Quantum Max Cut on an icosahedron, with weights

On 12 qubits, hᵢⱼ = (1 − SWAPᵢⱼ)/2 projects on a singlet. Bound the top eigenvalue λ of Σ w hᵢⱼ over the 30 edges:
w = 3 on 2–4, 3–5, 4–8, 5–8, 6–7, 7–8, 8–9, 8–11, 9–10, 11–12
w = 2 on 1–2, 1–3, 1–6, 1–10, 1–12, 2–9, 3–4, 4–5, 4–9, 5–6, 5–7, 7–11, 7–12, 9–11, 10–11
w = 1 on 2–3, 2–10, 3–6, 6–12, 10–12

Bounds are rounded outwards (lower ones down, upper ones up). Percentages come from the printed bounds, and the share of λ that the matching achieves is rounded down.

Any state's score bounds λ from below. A maximum cut, {1,4,5,7,9,11} | {2,3,6,8,10,12}, misses 2–3, 2–10, 3–6, 4–5, 4–9, 5–7, 6–12, 7–11, 9–11, 10–12, and scores 50/2 as a product state. Singlets on the matching 1–2, 3–5, 4–8, 6–7, 9–10, 11–12 leave 1/4 on the other edges, and score 17 + 48/4 = 29.

From above, a star of d edges has Σh ≤ (d+1)/2, so the positive parts of 2⟨h⟩ − 1 form a fractional matching. Its dual, yᵢ + yⱼ ≥ w with y = 2 on {2,3,6,8,10,12} and 1 on {4,5,7,9,11} (0 elsewhere), gives λ ≤ (65 + 17)/2 = 41.

Squares of Hermitian operators are nonnegative, and expand by h² = h and {hᵢⱼ, hᵢₖ} = (hᵢⱼ + hᵢₖ − hⱼₖ)/2. Images are under the 5 symmetries generated by (2 3 6 12 10)(4 5 7 11 9).
  (8 − 3(h₁,₂ + h₁,₃ + h₁,₆ + h₁,₁₀ + h₁,₁₂))² = 64 − 21(h₁,₂ + h₁,₃ + h₁,₆ + h₁,₁₀ + h₁,₁₂) − 4.5(h₂,₃ + h₂,₆ + h₂,₁₀ + h₂,₁₂ + h₃,₆ + h₃,₁₀ + h₃,₁₂ + h₆,₁₀ + h₆,₁₂ + h₁₀,₁₂), weight 9
  (7 − 3h₁,₂ − 2h₂,₃ − 5h₂,₄ − h₂,₉)² = 49 − 21h₁,₂ − 15h₂,₃ − 30h₂,₄ − 8h₂,₉ − 3h₁,₃ − 7.5h₁,₄ − 1.5h₁,₉ − 5h₃,₄ − h₃,₉ − 2.5h₄,₉, weight 19, 5 images
  (8 − 3(h₄,₈ + h₅,₈ + h₇,₈ + h₈,₉ + h₈,₁₁))² = 64 − 21(h₄,₈ + h₅,₈ + h₇,₈ + h₈,₉ + h₈,₁₁) − 4.5(h₄,₅ + h₄,₇ + h₄,₉ + h₄,₁₁ + h₅,₇ + h₅,₉ + h₅,₁₁ + h₇,₉ + h₇,₁₁ + h₉,₁₁), weight 46
  (3 − 2(h₂,₄ + h₂,₉ + h₄,₉))² = 9 − 6(h₂,₄ + h₂,₉ + h₄,₉), weight 66, 5 images
The weighted sum is ≥ 0, with constant 9×64 + 5×19×49 + 46×64 + 5×66×9 = 11145. Dropping non-edges, each coefficient of −h should reach 322w:
  1–2, 1–3, 1–6, 1–10, 1–12: 9×21 + 19×21 + 19×3 = 645
  2–3, 2–10, 3–6, 6–12, 10–12: 9×4.5 + 19×15 = 325.5
  2–4, 3–5, 6–7, 9–10, 11–12: 19×30 + 66×6 = 966
  2–9, 3–4, 5–6, 7–12, 10–11: 19×8 + 19×5 + 66×6 = 643, short by 1 each
  4–5, 4–9, 5–7, 7–11, 9–11: 19×2.5 + 46×4.5 + 66×6 = 650.5
  4–8, 5–8, 7–8, 8–9, 8–11: 46×21 = 966
Since h ≤ 1, λ ≤ (11145 + 5)/322 < 34.6274.

Diagonalization certifies 32.5019 ≤ λ ≤ 32.5020. Measured from the lower end, the stars are 26% off and these squares 6.5%. At level k of a hierarchy, a semidefinite program finds the best sum of squares of degree-k polynomials in Paulis or swaps:
  Pauli level 1 (14 moments): λ ≤ 42.5140, 31% off
  swap level 1 (311 moments, 0.2 s): λ ≤ 32.8541, 1.1% off
  Pauli level 2 (311 moments, 0.6 s): λ ≤ 32.6848, 0.56% off

Uncertified ⟨h⟩ at swap level 1 (in brackets, the top eigenstate), for one edge of each symmetry class: 0.55 (0.53) on 1–2, 0.15 (0.14) on 2–3, 0.83 (0.86) on 2–4, 0.44 (0.42) on 2–9, 0.16 (0.14) on 4–5, 0.55 (0.53) on 4–8.

Total spin 6 scores 0. For each lower total spin S, the top eigenvalue, and its bound from swap level 1 with ⟨hS²⟩ = S(S+1)⟨h⟩ imposed:
  S = 5, irrep [11,1], dimension 12 − 1 = 11: x/2 ≈ 9.884, where x³ − 40x² + 491x − 1800 = 0; bound 9.888
  S = 4, irrep [10,2], dimension 66 − 12 = 54: 17.114; bound 17.741
  S = 3, irrep [9,3], dimension 220 − 66 = 154: 22.739; bound 23.914
  S = 2, irrep [8,4], dimension 495 − 220 = 275: 27.395; bound 28.475
  S = 1, irrep [7,5], dimension 792 − 495 = 297: 30.762; bound 31.426
  S = 0, irrep [6,6], dimension 924 − 792 = 132: 32.502; bound 32.853
Only S = 0 has a bound reaching λ.

By the printed squares alone, the matching achieves 29/34.6274 ≥ 83.7% of λ.